The saturation field of the spin-1 Heisenberg J₁–J₂ chain with three-site exchange

Each site n ∈ ℤ has a spin Sₙ of length 1 (ħ = 1), and

H = H₀ − h Sᶻ_total, with H₀ = Σₙ [Sₙ·Sₙ₊₁ + 0.75 Sₙ·Sₙ₊₂ + 0.1 {Sₙ·Sₙ₊₁, Sₙ₊₁·Sₙ₊₂}],

where braces are an anticommutator. Bracket h_sat, the least h at which the polarized state is a ground state.

Upper bounds are rounded up, after adding a tiny safety margin.

The polarized state has ⟨H₀⟩ = 1 + 0.75 × 1 + 0.1 × 2 = 1.95 per site. A magnon (one spin lowered by a step) of momentum k costs h + T(k), with T(k) = −4.1 + 2.4 cos k + 1.7 cos 2k.

With u = cos k, h + T = h + 3.4u² + 2.4u − 5.8. This is h at k = 0 and h − 4.8 at k = π. Over all k, the largest root in h occurs at cos k = −6/17. Below it a magnon lowers the energy, so h_sat ≥ h₁ = 529/85 ≈ 6.22353, where h + T = 3.4(u + 6/17)².

From above, H is the sum of the translates of

K = (1/2) (S₁·S₂ + S₂·S₃) + (3/4) S₁·S₃ + (1/10) {S₁·S₂, S₂·S₃} − h[(1/3) (Sᶻ₁ + Sᶻ₂ + Sᶻ₃)],

whose polarized state lies below all its states with 1, 2, 3 and 4 magnons beyond h ≈ 6.90000, 5.599, 3.733 and 2.799 respectively (no larger number needs more than the highest of these), so h_sat ≤ 6.90001. Adding to K the best terms that cancel between translates gives 6.22353.

So 529/85 ≤ h_sat ≤ 6.22353, which is within 0.00001 of h₁. The upper bound comes from K with the best terms added, by a separate certificate that is not printed.

With coupling g on {Sₙ·Sₙ₊₁, Sₙ₊₁·Sₙ₊₂}, the cluster S₁…S₅ confirms each h₁ as h_sat to 0.00001:

g | h₁ | reached at
0.05 | 1849/320 ≈ 5.7781 | cos k = −11/32
0.15 | 2401/360 ≈ 6.6694 | cos k = −13/36
0.2 | 676/95 ≈ 7.1158 | cos k = −7/19
0.3 | 841/105 ≈ 8.0095 | cos k = −8/21
0.4 | 1024/115 ≈ 8.9043 | cos k = −9/23